Free energy of the spin-½ Kitaev–Heisenberg model on the hyperhoneycomb lattice at T = 6

The infinite hyperhoneycomb lattice has sites A, B, C and D in each cell (x,y,z). With a bare letter meaning cell 0, the bonds of type 1 are the translates of A–B and C–D; those of type 2 are the translates of A–B(0,−1,0) and C–D(−1,0,0); those of type 3 are the translates of A–D(0,0,−1) and B–C. Each site has Pauli matrices X, Y, Z, and H is the sum of −2 XᵢXⱼ + YᵢYⱼ + ZᵢZⱼ over bonds of type 1, XᵢXⱼ − 2 YᵢYⱼ + ZᵢZⱼ over bonds of type 2 and XᵢXⱼ + YᵢYⱼ − 2 ZᵢZⱼ over bonds of type 3. Bound f = −T ln tr e^(−H/T) per site.

Bounds are rounded outwards (lower ones down, upper ones up). Gaps and their scale Δ come from the printed numbers, and Δ is rounded up.

Cover the lattice with copies of a tile of N sites. The product of their Gibbs states gives Nf ≤ −T ln tr e^(−H_tile/T) + ⟨cut bonds⟩ (Gibbs–Bogoliubov). For a lower bound, put bonds related by H's symmetries in one class, and divide each coupling in the tile by the share of its class that the tiles keep. H is then the mean of that tiling's symmetric images, and as f is concave in H, Nf is at least the scaled tile's free energy.

The tile 1 = A, 2 = B, 3 = C, 4 = D has these levels.
even number of ↓: the characteristic polynomial has the factor E⁴ − 60E² − 144E + 144, and the levels are −5.181, −4.225, −4, 2 − 2√2, 0, 0.761, 2 + 2√2, 8.645
odd number of ↓: −1 − √17, −4, −1 − √5, 1 − √13, −1 + √5, −1 + √17, 1 + √13, 6
With them unrounded, the trace is e^(0.86) + e^(0.85) + e^(0.70) + 2e^(2/3) + e^(0.54) + … ≈ 19.849, and the cut bonds average zero, so f ≤ −4.4822. Scaling 1–2, 2–3, 3–4 by 2 makes the trace e^(1.73) + e^(1.71) + e^(1.41) + 2e^(4/3) + e^(1.08) + … ≈ 32.856, so f ≥ −5.2383.

These are the bounds from the most compact tiles found, with times that leave out that search.
N | bonds kept | f ≥ | f ≤ | time
4 | 3 of 6 | −5.2383 | −4.4822 | 0.02 s
8 | 7 of 12 | −5.1156 | −4.5323 | 0.05 s

Now order the sites by z, then y, then x, then letter. Give each a shield, a few earlier sites, and let h be its bonds to earlier sites. By strong subadditivity, f is at least the mean over sites of ⟨h⟩ − T[S(site and shield) − S(shield)]. Each term alone is at least −T ln λmax(R), where R is e^(−h/T) traced over the site.
A has the earlier neighbours B(0,−1,0), D(0,0,−1), and R has eigenvalues 2.063, 2.357 (×2), 2.467. Its shield then grows by D(−1,0,0), D(0,1,−1).
B has the earlier neighbour A, and R = 2.152. Its shield then grows by D(−1,0,0), D(0,1,−1), D(0,2,−1).
C has the earlier neighbours B, D(−1,0,0), and R has eigenvalues 2.063, 2.357 (×2), 2.467. Its shield then grows by D(0,−1,0), D(1,1,−1).
D has the earlier neighbour C, and R = 2.152. Its shield then grows by D(0,−1,0), D(1,1,−1), B(1,−1,0).
So −(3/2) ln(2.467 × 2.152 × 2.467 × 2.152) gives f ≥ −5.01. The Markov entropy decomposition instead minimizes that mean over density matrices that agree wherever their images under H's symmetries overlap, with shields grown to k sites. Its gap to the best tiling's f ≤ −4.5323 is given relative to Δ = 0.654, the most that the best lower bound lets f lie below −T ln 2.
k | unknown averages | f ≥ | gap/Δ | time
1 | 8 | −4.8836 | 54% | 0.1 s
2 | 15 | −4.8274 | 45% | 0.1 s
3 | 119 | −4.8143 | 43% | 0.3 s
4 | 469 | −4.8123 | 43% | 1 s

These are some uncertified averages in the density matrices that attain those bounds, with a dash where none of them holds the sites.
average | k = 1 | k = 2 | k = 4
⟨XX⟩ on A, B | 0.288 | 0.291 | 0.291
⟨YY⟩ on A, B | −0.126 | −0.123 | −0.111
⟨ZZ⟩ on A, B | −0.169 | −0.126 | −0.114
⟨XX⟩ on A, D(0,0,−1) | −0.169 | −0.128 | −0.111
⟨ZZ⟩ on A, D(0,0,−1) | 0.279 | 0.290 | 0.286
⟨XX⟩ on B(0,−1,0), D(0,0,−1) | 0.188 | 0.129 | 0.021
⟨XX⟩ on A, D(−1,0,0) | – | 0.281 | 0.009
⟨XX⟩ on D, D(0,−1,0) | – | 0 | −0.001
⟨XX⟩ on C, D(0,−1,0) | – | 0 | −0.001

For comparison, the high-temperature series −T ln 2 − (9/2)T⁻¹ + 3T⁻² + (63/4)T⁻³ is no bound. It is set beside the bounds on f here.
T | k = 3 ≥ | tiles ≤ | series
24 | −16.818 | −16.741 | −16.817
12 | −8.671 | −8.521 | −8.663
6 | −4.815 | −4.532 | −4.753
3 | −3.194 | −2.693 | −2.663
3/2 | −2.649 | −1.901 | 1.960